Exactly solvable pieces for the spin-3/2 Heisenberg model on a bond-depleted triangular lattice, J = (1, 1, 1, 1)

Spins 3/2 sit on an infinite triangular lattice with 4/15 of its bonds removed. Its 2D cell has five sites (A1, A2, B, C1, C2), and B(1,0) is B shifted by (1,0) cells. Each cell's eleven bonds form four symmetry classes:
class 1, J₁ = 1: A1–B, A1–B(1,0), A2–B, A2–B(1,0) (making one-dimensional strands)
class 2, J₂ = 1: A1–C1, A1–C1(1,0), A2–C2(0,−1), A2–C2(1,−1) (making chains)
class 3, J₃ = 1: C1–C2, C1–C2(−1,0) (making chains)
class 4, J₄ = 1: A1–A2 (making dimers)
H = Σ J Sᵢ·Sⱼ counts each bond once, with ħ = 1. Bound the ground-state energy per site, e.

Decimal bounds are rounded outwards (lower ones down, upper ones up). Gaps and percentages come from the printed numbers.

Let cₖ be the mean of ⟨S·S⟩ over class k. The classes have 4/5, 4/5, 2/5 and 1/5 bonds per site, so e = (4/5)c₁ + (4/5)c₂ + (2/5)c₃ + (1/5)c₄. An operator inequality on a small piece, averaged over its symmetry copies, constrains c₁, c₂, c₃ and c₄ in any state. Minimizing e under such constraints gives a lower bound. A piece's sites are numbered as listed, and a sum of spins shares its letter with its quantum number.

Single bonds allow −15/4 ≤ c₁, c₂, c₃, c₄ ≤ 9/4, so e ≥ −33/4, with the optimum c = (−15/4, −15/4, −15/4, −15/4).

Stars.
(a) On the four-arm star {B, A1, A2, A1(−1,0), A2(−1,0)}, K = S₂+S₃+S₄+S₅ and T = S₁+K give S₁·K = (1/2)T(T+1) − (1/2)K(K+1) − 15/8, with minimum −21/2 at (K, T) = (6, 9/2) (next −9 at (5, 7/2), then −15/2 at (4, 5/2)). Its four bonds of class 1 give 4c₁ ≥ −21/2, which the last optimum's −15 violates.
(b) The four-arm star {C1, A1, C2, A1(−1,0), C2(−1,0)} has the levels of (a). Its bonds 1–2, 1–4 (class 2) and 1–3, 1–5 (class 3) give 2c₂ + 2c₃ ≥ −21/2, which the last optimum's −15 violates.
(c) On the five-arm star {A1, A2, B, C1, B(1,0), C1(1,0)}, K = S₂+…+S₆ and T = S₁+K give S₁·K = (1/2)T(T+1) − (1/2)K(K+1) − 15/8, with minimum −51/4 at (K, T) = (15/2, 6) (next −45/4 at (13/2, 5), then −39/4 at (11/2, 4)). Its bonds 1–3, 1–5 (class 1), 1–4, 1–6 (class 2) and 1–2 (class 4) give 2c₁ + 2c₂ + c₄ ≥ −51/4, which the last optimum's −75/4 violates.
By (a), (b) and (c), e = (1/10)(4c₁) + (1/5)(2c₂ + 2c₃) + (1/5)(2c₁ + 2c₂ + c₄) ≥ −21/20 − 21/10 − 51/20 = −57/10, now at c = (−21/8, −9/4, −3, −3).

Simplices.
(d) On the triangle {A1, A2, B}, T = S₁+S₂+S₃ gives S₁·S₂ + S₁·S₃ + S₂·S₃ = (1/2)T(T+1) − 45/8, with minimum −21/4 at T = 1/2 (next −15/4 at 3/2, then −5/4 at 5/2). Its bonds 1–3, 2–3 (class 1) and 1–2 (class 4) give 2c₁ + c₄ ≥ −21/4, which the last optimum's −33/4 violates.
The new optimum also rests on a piece of an earlier kind.
(e) The four-arm star {A1, B, C1, B(1,0), C1(1,0)} has the levels of (a). Its bonds 1–2, 1–4 (class 1) and 1–3, 1–5 (class 2) give 2c₁ + 2c₂ ≥ −21/2, which the last optimum's −39/4 satisfies.
By (e), (b) and (d), e = (1/5)(2c₁ + 2c₂) + (1/5)(2c₂ + 2c₃) + (1/5)(2c₁ + c₄) ≥ −21/10 − 21/10 − 21/20 = −21/4, now at c = (−21/8, −21/8, −21/8, 0).

Complete multipartite pieces gain nothing, as c = (−21/8, −21/8, −21/8, 0) still satisfies all 3 inequalities kept for these pieces, which aren't listed here.

Pieces with weighted inner bonds.
(f) On the bow tie {B, A1, A2, A1(−1,0), A2(−1,0)}, K = S₂+S₃, L = S₄+S₅, M = K+L and T = S₁+M give 2S₁·M + S₄·S₅ + S₂·S₃ = T(T+1) − M(M+1) + (1/2)L(L+1) + (1/2)K(K+1) − 45/4, with minimum −33/2 at (K, L, M, T) = (2, 2, 4, 5/2), (2, 3, 5, 7/2) and (3, 3, 6, 9/2) (next −31/2 at (1, 2, 3, 3/2) and (1, 3, 4, 5/2)), up to swapping like groups of sites. Its bonds 1–2, 1–3, 1–4, 1–5 (class 1) and 2–3, 4–5 (class 4), counted with their weights, give 8c₁ + 2c₄ ≥ −33/2, which the last optimum's −21 violates.
(g) On the 6-site piece {A1, C1, C1(1,0), A2, B, B(1,0)}, K = S₅+S₆, L = S₄+K, M = S₂+S₃+L and T = S₁+M give 5S₁·M + 3S₄·K = (5/2)T(T+1) − (5/2)M(M+1) + (3/2)L(L+1) − (3/2)K(K+1) − 15, with minimum −237/4 at (K, L, M, T) = (3, 3/2, 9/2, 3) and (3, 5/2, 11/2, 4) (next −225/4 at (3, 7/2, 13/2, 5)). Its bonds 1–5, 1–6, 4–5, 4–6 (class 1), 1–2, 1–3 (class 2) and 1–4 (class 4), counted with their weights, give 16c₁ + 10c₂ + 5c₄ ≥ −237/4, which the last optimum's −273/4 violates.
By (e), (b), (f) and (g), e = (2/35)(2c₁ + 2c₂) + (1/5)(2c₂ + 2c₃) + (1/35)(8c₁ + 2c₄) + (1/35)(16c₁ + 10c₂ + 5c₄) ≥ −3/5 − 21/10 − 33/70 − 237/140 = −681/140, now at c = (−69/28, −39/14, −69/28, 45/28).

Trial states give upper bounds.
Put B and C1 down and A1, A2 and C2 up, reversing with each step along the second axis. Then 4 of 4, 4 of 4, 2 of 2 and 0 of 1 bonds are antiparallel, so c = (−9/4, −9/4, −9/4, 9/4) and e ≤ −81/20 = −4.05.
On each antiparallel bond, with i up and j down, now apply exp(−2iθ SˣᵢSʸⱼ), and write s = sin θ, u = cos θ. These gates commute, and a partner of spin S shortens a site's mean spin by u^(2S). Summing 2S over a site's partners gives m = 12. With g = uᵐ⁻¹, a gated bond's ⟨S·S⟩ is multiplied by gᵢgⱼ + s(gᵢ + gⱼ), and any other's by u^(2S) for each partner that its ends don't share:
  c₁ = −(9/4)u²² − (9/2)su¹¹
  c₂ = −(9/4)u²² − (9/2)su¹¹
  c₃ = −(9/4)u²² − (9/2)su¹¹
  c₄ = (9/4)u¹²
At s = 0.09, c ≈ (−2.4447, −2.4447, −2.4447, 2.1428) and e ≤ −4.4608.

Each row keeps the pieces above it, except in the last column. Gaps run from the exact fractions above to the −4.4608 of the gated state, relative to its magnitude.
pieces added | inequalities kept for these pieces (the strongest for each left side) | e ≥ | gap | e ≥ from these and single bonds
single bonds | 8 | −8.2500 | 85% | −8.2500
stars | 17 | −5.7000 | 28% | −5.7000
simplices | 1 | −5.2500 | 18% | −7.0500
complete multipartite pieces | 3 | −5.2500 | 18% | −6.7500
pieces with weighted inner bonds | 58 | −4.8643 | 9.0% | −5.7000
The last column also rests on:
  4c₁ ≥ −12, from equal weights on the square {A1, A2, B, B(1,0)} (opposite corners first)
  2c₂ + 2c₃ ≥ −12, from equal weights on the square {A1, C2, C1, C1(1,0)} (opposite corners first)
  2c₁ + 2c₂ ≥ −12, from equal weights on the square {A1, A1(1,0), B(1,0), C1(1,0)} (opposite corners first)
  for simplices, e = (2/5)c₁ + (4/5)c₂ + (2/5)c₃ + (1/5)(2c₁ + c₄) ≥ −3/2 − 3 − 3/2 − 21/20 = −141/20
  for complete multipartite pieces, e = (1/5)c₄ + (1/10)(4c₁) + (1/5)(2c₂ + 2c₃) + (1/5)(2c₁ + 2c₂) ≥ −3/4 − 6/5 − 12/5 − 12/5 = −27/4
  for pieces with weighted inner bonds, e = (3/10)c₂ + (2/5)c₃ + (1/20)(−c₄) + (1/20)(16c₁ + 10c₂ + 5c₄) ≥ −9/8 − 3/2 − 9/80 − 237/80 = −57/10
Of the inequalities kept in all rows together, 69 aren't printed above, as no bound in the table needs them.

So −4.8643 ≤ e ≤ −4.4608. The gated state leaves slack 0.7212 in (e), 0.7212 in (b), 1.2280 in (f) and 6.4018 in (g). Multiplied by 2/35, 1/5, 1/35 and 1/35, that is 10%, 36%, 9% and 45% of the gap of 0.4035. With e ≤ −4.4608, single bonds and the lettered inequalities force −2.625 ≤ c₁ ≤ −0.138; c₂ ≤ −1.777; −3.473 ≤ c₃ ≤ −0.877.

Varying J₄ alone also uses:
  4c₁ + 2c₄ ≥ −19/2, from weights 2 (3–4) and 1 (1–3, 1–4, 2–3, 2–4) on the braced square {B, B(1,0), A1, A2}
  7c₁ + 8c₂ + 4c₄ ≥ −153/4, from weights 4 (1–2, 1–3, 1–4, 1–5) and 3 (4–5) on the 5-site piece {A1, C1, C1(1,0), A2, B}
  16c₁ + 6c₄ ≥ −69/2, from weights 4 (1–2, 1–3, 1–4, 1–5) and 3 (2–3, 4–5) on the bow tie {B, A1, A2, A1(−1,0), A2(−1,0)}
  20c₁ + 14c₂ + 7c₄ ≥ −315/4, from weights 7 (1–2, 1–3, 1–4, 1–5, 1–6) and 3 (4–5, 4–6) on the 6-site piece {A1, C1, C1(1,0), A2, B, B(1,0)}
The bound is then a broken line:
J₄ | optimal c | e ≥
0 to 1/2 | (−21/8, −21/8, −21/8, 9/4) | −21/4 + (9/20)J₄
1/2 to 6/5 | (−69/28, −39/14, −69/28, 45/28) | −363/70 + (9/28)J₄
6/5 to 13/10 | (−15/8, −51/20, −27/10, −3/4) | −231/50 − (3/20)J₄
13/10 to 10/7 | (−7/4, −31/12, −8/3, −13/12) | −68/15 − (13/60)J₄
10/7 to 59/32 | (−189/124, −323/124, −82/31, −209/124) | −676/155 − (209/620)J₄
59/32 to 2 | (−3/2, −83/32, −85/32, −7/4) | −347/80 − (7/20)J₄